Smearing bounds for an electron gas in two bands

Point charges Z fill space on a rigid background of charge density −3/(4πr_s³), with Coulomb forces, in Hartree units. We bound the ground-state energy per particle, ε, at r_s = 0.3, 1, 8 and 100.

Species | Fixed share | Z | Principal masses | Statistics
A | 0.1 | 1 | 1 | Fermi, eight flavours
B | 0.9 | 1 | 3, 3, 60 | Fermi, twelve flavours

Bounds are rounded outwards (lower ones down, upper ones up) unless marked ≈, and each species' trial energy is rounded up. Gaps come from the printed numbers.

Following Lieb and Narnhofer, smear each charge over a radius R, with a share Q(y) of it within yR. By Newton's theorem that lowers the repulsion, and with the self-energies Z²α/R added the electrostatic energy is positive. Here α = (1 + ∫₀¹Q²/y² dy)/2. The background costs ZβR²/(2r_s³) more, with β = ∫₀¹y² dQ. The best R = r_s∛(Zα/β) bounds the potential energy by −cZ^(5/3)/r_s, where c = (3/2)∛(α²β).

(a) The density ∝ (1 + y³)(1 − y) has Q = (28/9)y³ − (7/3)y⁴ + (14/9)y⁶ − (4/3)y⁷, so Q²/y² = (784/81)y⁴ − (392/27)y⁵ + (49/9)y⁶ + (784/81)y⁷ − (140/9)y⁸ + (56/9)y⁹ + (196/81)y¹⁰ − (112/27)y¹¹ + (16/9)y¹². Then 2α = 1 + 784/405 − 196/81 + 7/9 + 98/81 − 140/81 + 28/45 + 196/891 − 28/81 + 16/117 = 81578/57915, and β = 28/15 − 14/9 + 7/6 − 28/27 = 119/270. So ∛(α/β) = 1.169 and c ≤ 0.9037.

(b) The density ∝ y²(1 + 2y³)(1 − y³) has Q = (88/63)y⁵ + (55/63)y⁸ − (80/63)y¹¹, so Q²/y² = (7744/3969)y⁸ + (9680/3969)y¹¹ − (3685/1323)y¹⁴ − (8800/3969)y¹⁷ + (6400/3969)y²⁰. Then 2α = 1 + 7744/35721 + 2420/11907 − 737/3969 − 4400/35721 + 6400/83349 = 297044/250047, and β = 440/441 + 44/63 − 880/819 = 396/637. So ∛(α/β) = 0.9849 and c ≤ 0.9046.

(c) The density ∝ (1 + 3y²)(1 − y⁴)/y² has Q = (35/48)y + (35/48)y³ − (7/48)y⁵ − (5/16)y⁷, so Q²/y² = 1225/2304 + (1225/1152)y² + (245/768)y⁴ − (385/576)y⁶ − (1001/2304)y⁸ + (35/384)y¹⁰ + (25/256)y¹². Then 2α = 1 + 1225/2304 + 1225/3456 + 49/768 − 55/576 − 1001/20736 + 35/4224 + 25/3328 = 21104/11583, and β = 35/144 + 7/16 − 5/48 − 35/144 = 1/3. So ∛(α/β) = 1.398 and c ≤ 0.9774.

The uniform ball has α = β = 3/5 and c = 9/10, the best of these. Ideal Fermi seas, with the masses' geometric mean, bound the kinetic energy by (0.1 × 0.094472 + 0.9 × 0.038306)/r_s² ≈ 0.043923/r_s². From above, fermions take the best of a Fermi sea, a polarized one and a polarized determinant of Gaussians on a bcc lattice. The species are either mixed but independent, or apart in neutral domains, and the table has each one's energy per particle.

r_s | 0.3 | 1 | 8 | 100
ε ≥, (a) | −2.525 | −0.8598 | −0.1123 | −0.009033
ε ≥, (b) | −2.528 | −0.8607 | −0.1124 | −0.009042
ε ≥, (c) | −2.770 | −0.9335 | −0.1215 | −0.009770
ε ≥, uniform balls | −2.512 | −0.8561 | −0.1119 | −0.008996
A mixed | 0.604 (sea) | −0.0394 (sea) | −0.0311 (crystal) | −0.003683 (crystal)
B mixed | −0.254 (sea) | −0.2661 (polarized) | −0.0780 (crystal) | −0.007969 (crystal)
ε ≤, mixed | −0.168 | −0.2434 | −0.0733 | −0.007540
A apart | 3.911 (sea) | 0.1499 (sea) | −0.0457 (crystal) | −0.007457 (crystal)
B apart | −0.247 (sea) | −0.2681 (polarized) | −0.0803 (crystal) | −0.008241 (crystal)
ε ≤, apart | 0.169 | −0.2263 | −0.0768 | −0.008162
best gap/(0.9/r_s) | 78% | 68% | 31% | 9.3%